The second electron miniband of a GaAs/AlGaAs superlattice with ten layers in 28 nm

At zero in-plane momentum, an electron's envelope u(z) has H = −(d/dz) p (d/dz) + V, with p = (38.1/m) meV nm² for a relative mass m. These model layers repeat without end:

layer | material | d (nm) | V (meV) | m
1 | Al0.3Ga0.7As | 2 | 250 | 0.092
2 | GaAs | 3 | 0 | 0.067
3 | Al0.3Ga0.7As | 2.5 | 250 | 0.092
4 | GaAs | 3.5 | 0 | 0.067
5 | Al0.3Ga0.7As | 2.5 | 250 | 0.092
6 | GaAs | 3.5 | 0 | 0.067
7 | Al0.3Ga0.7As | 1.5 | 250 | 0.092
8 | GaAs | 4 | 0 | 0.067
9 | Al0.3Ga0.7As | 3 | 250 | 0.092
10 | GaAs | 2.5 | 0 | 0.067

Enclose miniband 2 for all Bloch vectors, in meV.

All bounds are rounded outwards (lower ones down, upper ones up). Widths, gaps and percentages come from the printed bounds.

A free (Neumann) cut lets u jump, so it can only lower the levels. A hard (Dirichlet) one forces u = 0, and can only raise them. Neither leaves any dependence on the Bloch vector. Cutting all ten interfaces leaves boxes with levels V + p(jπ/d)², from j = 0 if free and j = 1 if hard. Here p ≈ 414.13, 568.66, 414.13, 568.66, 414.13, 568.66, 414.13, 568.66, 414.13, 568.66 and pπ²/d² ≈ 1022, 623.6, 654.0, 458.2, 654.0, 458.2, 1817, 350.8, 454.1, 898.0. Rounded outwards, the free levels start 0, 0, 0 and the hard ones 351, 459, 459.

Cutting through the middles of layers 1, 3, 5, 7 and 9 leaves five wells.

between layers | lowest free levels ≥ | lowest hard levels ≤
1 and 3 | 90.2 | 191.7
3 and 5 | 83.6 | 151.3, 623.1
5 and 7 | 73.9, 339.3 | 172.6
7 and 9 | 68.0, 294.8 | 139.6, 568.2
9 and 1 | 107.3 | 221.3

Sorted, these put miniband 2 in [73.9, 151.3] and miniband 3 above 83.6, which doesn't separate them.

Each level is certified by a count. A layer's solution with end values u and w gives ⟨H − E⟩ = a(u² + w²) − 2buw, where q = √(|E − V|/p), a = pq cot qd and b = pq/sin qd (hyperbolic if E < V). Adding these forms gives an exact Schur complement, a cyclic matrix in which neighbouring interfaces couple by −b (the last by +b if u is antiperiodic). So the levels below E number Σ ⌊qd/π⌋, over layers with E > V, plus that matrix's negative pivots (Wittrick–Williams).

By Floquet theory the bottom of miniband 2 is the second antiperiodic level. At E = 95.3, with p and q unrounded in the later columns:

layer | E − V | q | qd | a | b
1 | −154.7 | 0.6112 | 1.222 | 301.197 | 163.260
2 | 95.3 | 0.4094 | 1.228 | 83.048 | 247.164
3 | −154.7 | 0.6112 | 1.528 | 278.122 | 115.264
4 | 95.3 | 0.4094 | 1.433 | 32.327 | 235.028
5 | −154.7 | 0.6112 | 1.528 | 278.122 | 115.264
6 | 95.3 | 0.4094 | 1.433 | 32.327 | 235.028
7 | −154.7 | 0.6112 | 0.917 | 349.423 | 240.895
8 | 95.3 | 0.4094 | 1.638 | −15.551 | 233.313
9 | −154.7 | 0.6112 | 1.834 | 266.385 | 83.037
10 | 95.3 | 0.4094 | 1.023 | 141.882 | 272.624

From the interface before layer 1, the diagonal is 443.079, 384.245, 361.170, 310.449, 310.449, 310.449, 381.750, 333.872, 250.834, 408.267 and the corner entry 272.624. These rounded entries have pivots 443, 324, 173, 234, 73.9, 131, −41.1, 1747, 220, 0.86, of the same signs as the exact ones, so the count is 0 + 1 = 1 and the bottom is above 95.3.

The top of miniband 2 is the second periodic level. At E = 99.5:

layer | E − V | q | qd | a | b
1 | −150.5 | 0.6028 | 1.206 | 298.851 | 164.272
2 | 99.5 | 0.4183 | 1.255 | 77.746 | 250.252
3 | −150.5 | 0.6028 | 1.507 | 275.427 | 116.333
4 | 99.5 | 0.4183 | 1.464 | 25.490 | 239.230
5 | −150.5 | 0.6028 | 1.507 | 275.427 | 116.333
6 | 99.5 | 0.4183 | 1.464 | 25.490 | 239.230
7 | −150.5 | 0.6028 | 0.904 | 347.530 | 241.766
8 | 99.5 | 0.4183 | 1.673 | −24.443 | 239.121
9 | −150.5 | 0.6028 | 1.809 | 263.436 | 84.094
10 | 99.5 | 0.4183 | 1.046 | 137.794 | 274.897

From the interface before layer 1, the diagonal is 436.645, 376.597, 353.173, 300.917, 300.917, 300.917, 373.020, 323.087, 238.993, 401.230 and the corner entry −274.897. These rounded entries have pivots 437, 315, 154, 213, 32.4, −116, 865, 256, 15.2, −31.9, of the same signs as the exact ones, so the count is 0 + 2 = 2 and the top is below 99.5.

Bisecting on the same count gives the levels for each choice of cut:

cut at | bottom ≥ | top ≤ | excess over the last row's width | time
every interface | 0 | 459 | 1.1×10⁴% | –
every barrier | 73.9 | 151.3 | 1774% | 0.6 s
middle of layer 1 only | 92.72 | 102.56 | 138% | 0.2 s on average
middle of layer 2 only | 94.6 | 106.2 | 181% | –
middle of layer 3 only | 94.6 | 113.6 | 360% | –
middle of layer 4 only | 92.6 | 110.5 | 333% | –
middle of layer 5 only | 89.3 | 103.6 | 246% | –
middle of layer 6 only | 87.4 | 99.6 | 195% | –
middle of layer 7 only | 79.5 | 112.6 | 701% | –
middle of layer 8 only | 90.4 | 109.9 | 372% | –
middle of layer 9 only | 95.28 | 99.74 | 8.0% | –
middle of layer 10 only | 93.64 | 100.32 | 62% | –
no cut | 95.31 | 99.44 | – | 0.1 s

The free cut in layer 7 loses about 16 at the bottom. Adding γu² just after it and subtracting γu² just before it changes nothing in the uncut crystal, but makes the bound 94.05 at γ = 320, 95.31 at γ = 640 and 95.13 at γ = 1300 meV nm. These γ are chosen from the uncut crystal's edge state, as about half, once and twice its p(du/dz)/u ≈ 643 there.

With no cut, the bottom is also at most 95.32 and the top at least 99.43, so the width lies in [4.11, 4.13]. Miniband 1 ends in [76.87, 76.88], so the gap below lies in [18.43, 18.45]. Miniband 3 starts in [114.25, 114.26], so the gap above lies in [14.81, 14.83].